Quantum bond vibrations in a C₁₂H₁₀⁻ skeleton with one five-membered ring and one six-membered ring

In a Su–Schrieffer–Heeger model without Coulomb terms, 13 π electrons in all, each of spin ½, move on 12 carbon atoms, bonded along 1–2–3–4–5–6–7–2, 3–8–9–10–11–12–8. The one-electron matrix h has −t on each of the 13 bonds, and each t is the coordinate of its own untruncated oscillator, with the potential (t − 1)²/κ and the quantum ω. In units of an unstrained bond's hopping, κ = 0.6 and ω = 0.2. Enclose the ground energy E, counted from the free oscillators' zero-point energy.

Bounds are rounded outwards (lower ones down, upper ones up), and both terms of a bond's energy are rounded so as to lower it. The tables' gaps come from the printed numbers.

At t = 1, det(x + h) = (x² + x − 1)(x¹⁰ − x⁹ − 11x⁸ + 10x⁷ + 40x⁶ − 32x⁵ − 57x⁴ + 39x³ + 28x² − 15x − 1). The occupied Hückel levels are −2.337, −1.925, −1.272, −1.160, −0.618, −0.546, 0.060, the last singly, which before rounding give −15.653. A Lewis structure that doubles 1–2, 3–8, 4–5, 6–7, 9–10, at t = 1.6, gives E ≤ −5·2.6 = −13.

At any geometry the electrons' energy is at least −tr|X| + μ, with X = h − μ, and tr|X| ≤ tr(A + XA⁻¹X)/2 for every matrix A > 0. That is quadratic in the t's, so H lies above a set of softened harmonic oscillators. For μ = 0 and a diagonal A, each atom adds −A/2. A bond gains −ct², with c the mean of 1/A on its two atoms, and its ground energy is −c/(1 − κc) + (ω/2)(√(1 − κc) − 1).
A = 2.1, as in McClelland's bound, gives E ≥ −12·1.05 − 13(0.6667 + 0.0155) = −21.4686. Better, take A = 1.5 on the one atom with one bond, 2 on the eight atoms with two bonds and 2.4 on the three atoms with three bonds:
one bond of type 1–3: c = 13/24, 1 − κc = 27/40, energy −0.8025 − 0.0179
six bonds of type 2–2: c = 1/2, 1 − κc = 7/10, energy −0.7143 − 0.0164
four bonds of type 2–3: c = 11/24, 1 − κc = 29/40, energy −0.6322 − 0.0149
two bonds of type 3–3: c = 5/12, 1 − κc = 3/4, energy −0.5556 − 0.0134
So E ≥ −(1·1.5 + 8·2 + 3·2.4)/2 − 1·0.8204 − 6·0.7307 − 4·0.6471 − 2·0.569 = −21.281.

From above, relaxing the bonds to t = 1 + κp, with p the bond order, moves the levels to −3.13, −2.65, −1.74, −1.60, −0.89, −0.76, 0.09, at an elastic cost of 2.897. From the unrounded levels, that determinant gives E ≤ −18.541, and mixing in states with one phonon and one electron–hole pair gives E ≤ −18.616 (30 ms). The tables give upper minus lower bound relative to the upper bound's gain over Hückel, here 2.963. The choice A = |X|, with μ at the Fermi level, makes the inequality exact at one geometry, but here μ lies on the half-filled level, so |X| is singular. The first two rows are worked above, and the last bound is a separate certificate with a full matrix A.
A | E ≥ | gap
a number | −21.4686 | 96%
by number of bonds | −21.281 | 90%
optimized (30 ms) | −19.058 | 15%

The optimized A leaves frequencies of 0.36, 0.63, 0.65, 0.67, 0.71, 0.71, 0.80, 0.80, 0.80, 0.83, 0.84, 0.85, 0.86 times ω. Against the determinant it loses 0.517, 32% of that in the potential's minimum and 68% in zero-point energy, while the phonon admixture gains 0.075. Uncertified:
bonds | relaxed t | mean t in the lower bound
1–2 | 1.42 | 1.42
2–3 | 1.27 | 1.27
2–7 | 1.29 | 1.29
3–4 | 1.38 | 1.37
3–8 | 1.26 | 1.25
4–5 | 1.41 | 1.40
5–6 | 1.35 | 1.35
6–7 | 1.44 | 1.44
8–9, 8–12 | 1.34 | 1.34
9–10, 11–12 | 1.41 | 1.41
10–11 | 1.36 | 1.36

one change | range of relaxed t | E ≥, optimized A | E ≤ | gap
ω = 0.03 | as above | −18.737 | −18.553 | 6.3%
ω = 0.3 | as above | −19.227 | −18.648 | 19%
ω = 0.5 | as above | −19.541 | −18.705 | 27%
ω = 1 | as above | −20.248 | −18.818 | 45%
κ = 0.1 | 1.04 to 1.07 | −16.278 | −16.149 | 26%
κ = 0.2 | 1.09 to 1.14 | −16.847 | −16.644 | 20%
κ = 0.3 | 1.13 to 1.22 | −17.407 | −17.138 | 18%
κ = 1.2 | 1.51 to 1.93 | −22.317 | −21.566 | 13%
κ = 1.5 | 1.63 to 2.19 | −23.942 | −23.042 | 12%